Closed-walk bounds for the Γ-matrix Kitaev model on a bond-depleted pyrochlore lattice, K = (1, 1, 1, 1)

Spins 3/2, each with five anticommuting Hermitian matrices Γ that square to 1, sit on an infinite pyrochlore lattice with 1/3 of its bonds removed. Its 3D cell has eight sites (A1 to A4, B1, B2, C1, C2), and A2(−1,0,0) is A2 shifted by (−1,0,0) cells. Each cell's 16 bonds form four symmetry classes:
class 1, K₁ = 1: A1–A2, A1–A2(−1,0,0), A3–A4, A3–A4(−1,0,0) (making chains)
class 2, K₂ = 1: A1–C2, A2–C1, A3–C1, A4–C2(0,1,−1) (making three-site paths)
class 3, K₃ = 1: A1–B1, A2–B1(1,−1,0), A3–B2(−1,1,0), A4–B2 (making three-site paths)
class 4, K₄ = 1: A1–B1(0,−1,0), A2–B1, A3–B2, A4–B2(0,1,0) (making three-site paths)
A site uses a different Γ for each of its bonds in H = Σ K ΓᵢΓⱼ. Bound the ground-state energy per site, e, without assuming a flux sector.

Bounds are rounded outwards (lower ones down, upper ones up). Gaps come from the printed bounds.

Kitaev's mapping turns H into free Majorana fermions with conserved bond signs uᵢⱼ = −uⱼᵢ = ±1. For the best signs, e = −⟨|ε|⟩/2, averaged over the eigenvalues ε of Mᵢⱼ = iKuᵢⱼ. Row sums show |ε| ≤ 5. The moments μₙ = ⟨εⁿ⟩ count closed walks, and odd loops cancel against their reverses. Let w₁ be the mean product of iu around these loops, from −1 (π flux) to 1:
w₁: A1–A2–B1(1,−1,0)–A1(1,−1,0)–A2(0,−1,0)–B1(0,−1,0), two hexagons a cell
With ΣK² = 5 at A1, 4 at B1 and 2 at C1,
  μ₂ = 4
  μ₄ = 31
  μ₆ = 286 + 3w₁
  μ₈ = 2857 + 88w₁ + 68v
where −1 ≤ v ≤ 1 averages the 34 further loops a cell that 8 steps can trace.

Cauchy–Schwarz gives e ≥ −√μ₂/2 ≥ −1.0000. An even polynomial that touches t = |ε| from above at 1 and 3 uses more:
  171 + 235t² − 23t⁴ + t⁶ − 384t = (t − 1)²(t − 3)²(19 + 8t + t²) ≥ 0.
Averaging gives 384⟨|ε|⟩ ≤ 684 + 3w₁, which is at most 687, at w₁ = 1. So e ≥ −229/256 > −0.8946.

For a trial sector, take u = 1 along each bond as listed, but −1 on A1–A2, A4–B2, A3–B2, A1(0,0,1)–A2(0,0,1), A2(0,0,1)–B1(1,−1,1) and A1(0,0,1)–B1(0,−1,1), repeated by (1,1,0), (1,0,1) and (1,−1,0). Then w₁ = 1, and this sector has μ₄ = 31 and μ₆ = 289. Hölder's inequality gives e ≤ −√(μ₂³/μ₄)/2 ≤ −0.7184, and polynomials under |ε| of degree 8, 12 and 32 give −0.8138, −0.8311 and −0.8511. An uncertified band sum is −0.8558.

Any even polynomial above |ε| on [0, 5] bounds e from below once every loop is given its worst flux. A linear program picks one of each degree, and Sturm's theorem checks it. An entry keeps the bound of an earlier polynomial, of the same or a lower degree, where that is higher. The last two columns describe the uncertified optimum, and like the gap they use the loop relations.
degree | loop types | e ≥ | with loop relations | relative gap to −0.8511 | touches at t | w₁
2 | 0 | −1.0000 | −1.0000 | 17% | 2.0 | –
4 | 0 | −0.9588 | −0.9588 | 13% | 1.8, 5.0 | –
6 | 1 | −0.8912 | −0.8912 | 4.7% | 1.2, 3.1 | 1
8 | 12 | −0.8877 | −0.8877 | 4.3% | 1.1, 3.1, 5.0 | 1
10 | 34 | −0.8752 | −0.8736 | 2.6% | 0.9, 2.3, 3.3 | 1
12 | 176 | −0.8752 | −0.8707 | 2.3% | 0.8, 2.2, 3.3, 5.0 | 0.71
The 1438 loop relations at degree 12 are among the linear inequalities that follow when two loops' signs fix that of a third.

The best lower bound is the table's entry for degree 12 with loop relations, from a separate polynomial that isn't printed. So −0.8707 ≤ e ≤ −0.8511. The 0.0196 between the bounds is too wide for this energy argument to fix the sign of w₁.